Bottom of the lowest band, from local energies, in a base-centred monoclinic lattice with space group Cc

A particle in the infinite continuum has H = −∇² + V, where

V = −0.4 C₁ + 0.3 C₂ + 0.2 C₃
C₁ = cos x cos y
C₂ = cos(x − z) sin y
C₃ = sin 2x

The coordinates are the phases bᵢ·r of the conventional cell's reciprocal basis, so ∇² = ∂x² + 0.5∂x∂z + 0.75∂y² + 2∂z², with energies in units of ħ²b₁²/2m. Reciprocal vectors G = (h, j, l) have integer entries with h + j even, and |G|² = h² + 0.5hl + 0.75j² + 2l². Bound the least energy E₀, which is measured from V's mean.

Bounds are rounded outwards (lower ones down, upper ones up). Percentages come from the printed numbers.

Term by term V ≥ −(0.4×1 + 0.3×1 + 0.2×1) = −0.9, and subdividing the cell proves V ≥ v = −0.633. To improve on E₀ ≥ −0.633, write H = (∇ + ∇S)†·(∇ + ∇S) + ε, with S real and periodic. Here ε = V + ∇²S − |∇S|² is the local energy of exp(−S). The first term is nonnegative and annihilates exp(−S), so min ε ≤ E₀ ≤ max ε (Barta).

Build S from C₁, C₂ and C₃. Each symmetrized wave C below has −∇²C = tC, so its coefficient in ∇Cᵢ·∇Cⱼ is that in CᵢCⱼ times (tᵢ + tⱼ − t)/2.

wave | t | size at most
C₁ | 1.75 | 1
C₂ | 3.25 | 1
C₃ | 4 | 1
C₄ = sin x cos y | 1.75 | 1
C₅ = cos 2y | 3 | 1
C₆ = cos 2x | 4 | 1
C₇ = sin(x + z) sin y | 4.25 | 1
C₈ = sin 2y cos z | 5 | 1
C₉ = cos 2x cos 2y | 7 | 1
C₁₀ = cos(2x − z) sin 2y | 8 | 1
C₁₁ = sin 3x cos y | 9.75 | 1
C₁₂ = cos(2x − 2z) | 10 | 1
C₁₃ = sin(3x − z) sin y | 10.25 | 1
C₁₄ = cos(2x − 2z) cos 2y | 13 | 1
C₁₅ = cos 4x | 16 | 1

C₁² = 1/4 + (1/4) C₅ + (1/4) C₆ + (1/4) C₉, so |∇C₁|² = 7/16 + (1/16) C₅ − (1/16) C₆ − (7/16) C₉
C₁C₂ = (1/4) C₈ + (1/4) C₁₀, so ∇C₁·∇C₂ = −(3/8) C₁₀
C₁C₃ = (1/2) C₄ + (1/2) C₁₁, so ∇C₁·∇C₃ = C₄ − C₁₁
C₂² = 1/4 − (1/4) C₅ + (1/4) C₁₂ − (1/4) C₁₄, so |∇C₂|² = 13/16 − (7/16) C₅ − (7/16) C₁₂ + (13/16) C₁₄
C₂C₃ = (1/2) C₇ + (1/2) C₁₃, so ∇C₂·∇C₃ = (3/4) C₇ − (3/4) C₁₃
C₃² = 1/2 − (1/2) C₁₅, so |∇C₃|² = 2 + 2 C₁₅

For S = s₁C₁ + s₂C₂ + s₃C₃, ε has mean −0.4375 s₁² − 0.8125 s₂² − 2 s₃², and its terms include C₁ times −0.4 − 1.75 s₁, C₂ times 0.3 − 3.25 s₂ and C₃ times 0.2 − 4 s₃.

The coefficients −8/35, 6/65 and 0.05 would make ∇²S cancel V. Tuned for a term-by-term estimate, S = −0.23 C₁ + 0.092 C₂ + 0.05 C₃ gives
ε = −0.03502075 + 0.0025 C₁ + 0.001 C₂ + 0.023 C₄ + 0.00039675 C₅ + 0.00330625 C₆ − 0.0069 C₇ + 0.02314375 C₉ − 0.01587 C₁₀ − 0.023 C₁₁ + 0.003703 C₁₂ + 0.0069 C₁₃ − 0.006877 C₁₄ − 0.005 C₁₅.
The waves add up to at most 0.12160 in size, so E₀ ≥ −0.1567.

Tuned for the true minimum, S = −0.19 C₁ + 0.089 C₂ + 0.051 C₃ gives
ε = −0.0274315625 − 0.0675 C₁ + 0.01075 C₂ − 0.004 C₃ + 0.01938 C₄ + 0.0012091875 C₅ + 0.00225625 C₆ − 0.0068085 C₇ + 0.01579375 C₉ − 0.0126825 C₁₀ − 0.01938 C₁₁ + 0.0034654375 C₁₂ + 0.0068085 C₁₃ − 0.0064358125 C₁₄ − 0.005202 C₁₅.
At (π/2, π, π/2), ε ≈ −0.0912, and subdivision proves −0.0989 ≤ ε ≤ 0.063 everywhere.

Since min ε is concave in S, it can be maximized numerically, and then proved by subdivision. The listed waves join S in order of their terms' sizes in the last ε above. The shortfall is measured from the upper end of −0.034602 ≤ E₀ ≤ −0.034601, which Ritz's method and a Schur complement give in 463 fully symmetric functions (the ground state is positive, so it has that symmetry).

waves in S | rounded coefficients of C₁, C₂, C₃ | E₀ ≥ | relative shortfall | time
C₁, C₂ and C₃ | −0.19, 0.088, 0.050 | −0.0986 | 185% | 65 ms
+ C₄, C₁₁ | −0.21, 0.088, 0.049 | −0.0793 | 129% | 0.2 s
+ C₇, C₉, C₁₀ | −0.22, 0.090, 0.050 | −0.0501 | 45% | 0.2 s
+ C₅, C₆, C₈, C₁₂, C₁₃, C₁₄, C₁₅ | −0.23, 0.092, 0.050 | −0.0392 | 13% | 1.2 s
+ 15 more from the previous row's ε | −0.23, 0.092, 0.049 | −0.0378 | 9.2% | 2.0 s

Second-order perturbation theory gives −0.4²×(1/4)/1.75 − 0.3²×(1/4)/3.25 − 0.2²×(1/2)/4 ≈ −0.03478022, which is provably too low, by about 0.52% of |E₀|.

Scale V by λ, and compare the first row's bound and relative shortfall with those of the Schur complement on the 8 functions of least t, which lowers λV among the rest to a floor proved afresh for each λ. Barta's bounds use the unrounded coefficients.

λ | E₀ at most | floor of λV | rounded coefficients in S | Barta | Schur
0.25 | −0.002173061 | −0.159 | −0.055, 0.023, 0.013 | −0.00707 (225%) | −0.002173075 (0.00064%)
1 | −0.034601 | −0.633 | −0.19, 0.088, 0.050 | −0.0986 (185%) | −0.034615 (0.040%)
4 | −0.514 | −2.54 | −0.47, 0.30, 0.16 | −0.954 (86%) | −0.528 (2.7%)
16 | −4.92 | −10.2 | −0.97, 0.78, 0.41 | −6.21 (26%) | −7.22 (47%)

Barta's bound is the higher only at λ = 16.